The kinetic energy of FPO from density matrices under an energy cap

FPO lies in the yz plane, with z pointing from P to O and F on the +y side. It has F–P = 1.62 Å, P–O = 1.48 Å and ∠FPO = 109°. Ĥ is the Coulomb Hamiltonian of 10 electrons (22 more are frozen) in 8 orbitals: 2a″² 11a′² 12a′² 3a″² 13a′² of Hartree–Fock (RHF) in cc-pVDZ, and the 3 virtual combinations closest to the STO-3G space. Its rounded integrals define a finite-basis problem, not the continuum one. Energies are in mEh, with totals counted from E(RHF) = −515.062 Eh. The Fock levels are 2a″ −691 (90% on F), 11a′ −670 (55% on O), 12a′ −544 (70% on O), 3a″ −521 (73% on O), 13a′ −468 (48% on P), 4a″ 111 (71% on P), 14a′ 336 (72% on P) and 15a′ 512 (66% on P). Percentages are uncertified weights of orbitals on atoms and, below, of vectors in excitations i → a of the RHF determinant (only the largest are listed).

ψ is the lowest of 606 ¹A′ states (in Cs), and A is the kinetic energy, ½Σp² over the 10 active electrons (in Eh). Operators are projected on these states. Enclose ⟨A⟩ in ψ by semidefinite programs over the 583 elements of the one- and two-electron density matrices, given the electron number N, the spin S and an upper bound U on the energy. Bounds are rounded outwards. Widths are taken from the printed bounds; other table entries, intermediate steps and diagnostics use unrounded values.

The one-electron matrix of A has the rounded eigenvalues 1.66, 2, 2.25, 2.66, 2.71, 3.42, 3.92, 4.4. Filling the unrounded ones from either end with 5 pairs gives A₋ = 22.5 ≤ A ≤ A₊ = 34.3. Shell by shell, RHF gives 2×2.868 (2a″) + 2×2.667 (11a′) + 2×2.314 (12a′) + 2×2.016 (3a″) + 2×2.265 (13a′) ≈ 24.26. Every state has ⟨O†O⟩ ≥ 0 for O ~ aa (D), a†a† (Q) and a†a (G), and ⟨O†O + OO†⟩ ≥ 0 for aaa (T1) and a†aa (T2). For O ~ a†a that keep its spin and spatial symmetry, the eigenstate ψ also obeys 13 Brillouin equations ⟨[Ĥ, O]⟩ = 0 (B) and, being the lowest, stability, ⟨[O†, [Ĥ, O]]⟩ ≥ 0 (St). So ⟨A⟩ lies between the extremes of A over all density matrices that pass these tests and have ⟨Ĥ⟩ ≤ U; no gap is needed. With U = −68.69, from full CI, verified dual solutions give these intervals, whose widths are in units of 0.0728, the distance from RHF's 24.2604 to the uncertified true 24.3332:
conditions | largest block | seconds | energy ≥ | ⟨A⟩ | width
D and occupations ≤ 2 | 21 | 0.63 | −6366 | [22.5, 34.3] | 160
DQ | 21 | 1.1 | −373 | [23.2, 28.5] | 73
DQG | 34 | 3.2 | −75.3 | [24.10, 24.62] | 7.1
DQG + B | 34 | 2.9 | −75.3 | [24.26, 24.47] | 2.9
DQG + T1 + T2 | 260 | 110 | −68.96 | [24.28, 24.39] | 1.5
DQG + T1 + T2 + B | 260 | 110 | −68.96 | [24.316, 24.355] | 0.54

B removes 60% of the DQG width. It cannot raise the energy bound, since the relaxed set is closed under orbital rotations. T1 and T2 take the distance from that bound to U from 6.61 to 0.27, for which a square-root law predicts a width of 0.52×√(0.27/6.61) ≈ 0.11; it is 0.11. Keeping occupations between 0 and 2, DQG + B gives [24.25, 24.50] without D, [24.22, 24.64] without Q and [23.9, 28.2] without G.

On states of this N and S, with the squares O†O sorted by O's spin, the DQG certificates read, with rounded multipliers, A − 24.10 ⪰ 0.0180(U − Ĥ) + squares, whose mean in ψ includes 62% from singlet G, 16% from triplet G and 11% from singlet Q; and 24.62 − A ⪰ 0.0213(U − Ĥ) + squares, whose mean in ψ includes 53% from singlet G, 18% from singlet Q and 17% from triplet G. DQG's extreme one-electron density matrices (uncertified) differ most in:
element | of A | at the minimum | in ψ | at the maximum
2a″–4a″ | 0.56 | −0.123 | −0.042 | 0.030
13a′–14a′ | 0.3 | −0.015 | 0.035 | 0.092
11a′–14a′ | 0.52 | −0.058 | −0.009 | 0.037
13a′–15a′ | 0.27 | −0.001 | 0.032 | 0.067
The minimum has |⟨[Ĥ, O]⟩| = 110 for the rotation of 2a″ into 4a″, and a violated doublet T2 condition, led by a†(14a′) a(14a′) a(4a″). The maximum has |⟨[Ĥ, O]⟩| = 100 for the rotation of 11a′ into 14a′, and a violated doublet T2 condition, led by a†(14a′) a(14a′) a(4a″).

Looser caps give these intervals, beside the extremes over genuine states under the same cap:
cap U | all ¹A′ states (uncertified) | DQG | DQG + B | DQG + B + St
none | – | [22.5, 34.3] | [24.1, 32.9] | [24.1, 30.8]
0 (RHF) | [23.6, 25.3] | [23.5, 25.4] | [24.15, 24.91] | [24.15, 24.91]
−63.6 (CISD) | [24.12, 24.57] | [24.02, 24.72] | [24.24, 24.52] | [24.24, 24.52]
−68.69 (full CI) | [24.323, 24.343] | [24.10, 24.62] | [24.26, 24.47] | [24.26, 24.47]

Under the RHF and CISD caps, DQG + B gives a narrower interval than perfect knowledge of which density matrices belong to states would. With no cap, B and St leave 57% of DQG's interval, and B alone 75%. The RHF value, 24.2604, is first excluded by DQG + T1 + T2, and DQG + T1 + T2 + B proves that correlation in this space raises ⟨A⟩ by 0.055 to 0.095 Eh.